Weighted clusters for the SU(3) Heisenberg model on the anisotropic kagome lattice, J = (1, 0.4)

SU(3) spins, each with three colours, sit on the infinite anisotropic kagome lattice. Its 2D cell has three sites (A, B1, B2), and B1(0,1) is B1 shifted by (0,1) cells. Each cell's six bonds form two symmetry classes:
class 1, J₁ = 1: A–B1, A–B1(0,1), A–B2, A–B2(−1,1) (making a connected net)
class 2, J₂ = 0.4: B1–B2, B1–B2(−1,0) (making chains)
H = Σ J Pᵢⱼ counts each bond once. Pᵢⱼ swaps two sites' colours. Bound the ground-state energy per site, e.

Bounds are rounded outwards (lower ones down, upper ones up). Unless stated otherwise, gaps and percentages come from the printed numbers.

Let p₁, p₂ be the means of ⟨P⟩ over each class. Then e = (4/3)p₁ + (4/15)p₂. The contents of Young diagrams with at most three rows show 4p₁ ≥ −2 on a four-arm star (A, B1, B2, B1(0,1), B2(−1,1)) and 2p₁ + 2p₂ ≥ −2 on a four-arm star (B1, A, B2, A(0,−1), B2(−1,0)). Multiplying by 4/15 and 2/15 and summing gives e ≥ −0.8000.

Any state bounds e from above. These repeat a unit along the given cell vectors, perhaps with commuting or disjoint gates on top, so that interval arithmetic can evaluate them on the infinite lattice.
optimized unit | repeated by | e ≤
three unentangled spins | (1,0) (0,1) | 10⁻⁶
one 9-site cluster | (1,1) (1,−2) | −0.5779
one 10-site and one 8-site cluster joined by five 3-site gates | (2,−2) (1,2) | −0.5877

For Anderson's cluster bound, spread one cell's total couplings, 4 for p₁ and 0.8 for p₂, over the matching terms in a cluster, to make an operator W. Averaged over its symmetry copies, ⟨W⟩ = 3e in the ground state, so e ≥ λ/3 for its lowest eigenvalue λ. The weights can be tuned, and other terms added with weights that cancel over equivalent places, since neither changes that average. These are five of 38 clusters tried with tuned weights, each the best trade-off of bound and simplicity in its size range, except IV, picked as a weaker contrast:
I, A with its four neighbours: A, B1, B2, B1(0,1), B2(−1,1)
II, A with its four neighbours and two further sites: A, B1, B2, B1(0,1), B2(−1,1), B1(−1,1), A(−1,1)
III, B1 with its four neighbours and four further sites: B1, A, A(0,−1), B2, B2(−1,0), B2(0,−1), B2(−1,1), B1(0,1), B1(0,−1)
IV, A with its four neighbours and four further sites: A, B1, B2, B1(0,1), B2(−1,1), B1(1,0), B2(−1,0), B2(0,1), B1(−1,1)
V, B1 with its four neighbours and six further sites: B1, A, A(0,−1), B2, B2(−1,0), B2(0,−1), B2(−1,1), B1(0,1), B1(0,−1), A(−1,0), A(1,−1)

The table has certified lower bounds on e, with the number of free weights in brackets. The gap is from a row's best bound to the best trial state's energy, relative to 1.1210, that state's depth below the infinite-temperature energy 8/15.
cluster | sites | bonds by class | equal weights | tuned weights | added pair terms | added three-site terms | gap | seconds
I | 5 | 4+2 | −0.9334 | none free | none free | none free | 31% | <0.1
II | 7 | 6+3 | −1.0159 | −0.7913 (7) | −0.7906 (10) | −0.7889 (20) | 18% | 0.5
III | 9 | 8+4 | −0.8836 | −0.7792 (4) | −0.7761 (6) | −0.7750 (12) | 17% | 1
IV | 9 | 4+6 | −0.7972 | −0.7962 (1) | −0.7962 (2) | −0.7961 (3) | 19% | 0.7
V | 11 | 10+4 | −0.9323 | −0.7601 (5) | −0.7505 (13) | not run | 15% | 11
On V, tuned weights close 50% of the gap from −0.9323 and added pair terms 2.8%. The 7 sites of II beat the 9 of IV by 0.0072.

Number the sites of V from 1 to 11. Each row's terms share its weight evenly.
for | terms | equal weight | mean in a ground state of that W | tuned weight
p₁ | 1–2, 1–3 | 0.8 | −0.166 | 1.6
p₁ | 2–4, 3–5 | 0.8 | −0.068 | 0.75
p₁ | 2–7, 3–6 | 0.8 | −0.818 | 0.69
p₁ | 2–8, 3–9 | 0.8 | −0.818 | 0.69
p₁ | 4–11, 5–10 | 0.8 | −0.877 | 0.27
p₂ | 1–4, 1–5 | 0.4 | −0.498 | 0.86
p₂ | 6–9, 7–8 | 0.4 | −1.000 | −0.06
Equal weights let p₁ be −0.877 on 4–11 but −0.068 on the equivalent 2–4. Tuning gives these two terms the weights 0.14 and 0.38, and both means become −0.478 in a mixture of the tuned W's lowest states. For the Young diagrams [4,4,3], [5,3,3], [5,4,2], [7,2,2], [6,3,2], W's lowest levels are −2.2804, −2.2734, −2.2665, −2.2529, −2.2436, and no other sector goes below the least of them. With these rounded weights, interval Cholesky factorization proves W ≥ −2.2804, so e ≥ −0.7602. The table's −0.7601 comes from a separate certificate, with the weights tuned to seven decimals.

That optimum still tells apart operators that the lattice makes equivalent. Added terms equalize the sets (a), (b) and (c) in turn, each the best of up to four tried, using four of the eight further free weights.
set | added terms | mean just before its turn | weight
(a) | P on 1–10, 1–11 | 0.274 | −0.06
(a) | P on 2–5, 3–4 | 0.617 | 0.1
(a) | P on 6–11, 7–10 | 0.115 | −0.04
(b) | P on 2–9, 3–8 | 0.235 | 0.05
(b) | P on 6–10, 7–11 | −0.008 | −0.05
(c) | P on 2–6, 3–7 | 0.225 | 0.03
(c) | P on 8–11, 9–10 | −0.002 | −0.03
The seven earlier weights are now 1.6, 0.73, 0.7, 0.74, 0.23, 0.8, 0. With this rounding, W ≥ −2.2544, so e ≥ −0.7515, a gain of 0.0087. With unrounded weights, the three steps bring 66.7%, 20.7% and 12.6% of the gain. The table's −0.7505 comes from a separate certificate, with all 13 free weights tuned to seven decimals.

The best lower bound is the table's entry for V with added pair terms, whose certificate isn't printed. So −0.7505 ≤ e ≤ −0.5877, which is 0.5877 to 0.7505 below the unentangled state's 0. Diagonalizing 9 sites with periods (1,1) (1,−2) gives an uncertified −0.7217.
uncertified mean | optimum of cluster V | best trial state | difference × coefficient in e
p₁ | −0.4705 | −0.3782 | 0.1231
p₂ | −0.4616 | −0.3127 | 0.0397
The last column adds up to 0.1628, which is cluster V's gap.

Retuning cluster III, without added terms, at other values of J₂ gives these bounds, beside its uncertified means:
J₂ | e ≥ | p₁ | p₂
−0.2 | −0.7676 | −0.49 | 0.87
0 | −0.6564 | −0.49 | 0.48
0.2 | −0.7140 | −0.49 | −0.48
0.6 | −0.8462 | −0.48 | −0.51
0.8 | −0.9142 | −0.48 | −0.51
1.2 | −1.0521 | −0.48 | −0.52
Used as a trial state at another J₂, the original ground state has energy e + ((2/3)p₂)(J₂ − 0.4), which can't be below that row's bound. Since e ≤ −0.5877, J₂ = 1.2 gives p₂ ≥ (−1.0521 + 0.5877)/(8/15) ≥ −0.871 and J₂ = 0 gives p₂ ≤ (−0.6564 + 0.5877)/(−4/15) ≤ 0.258.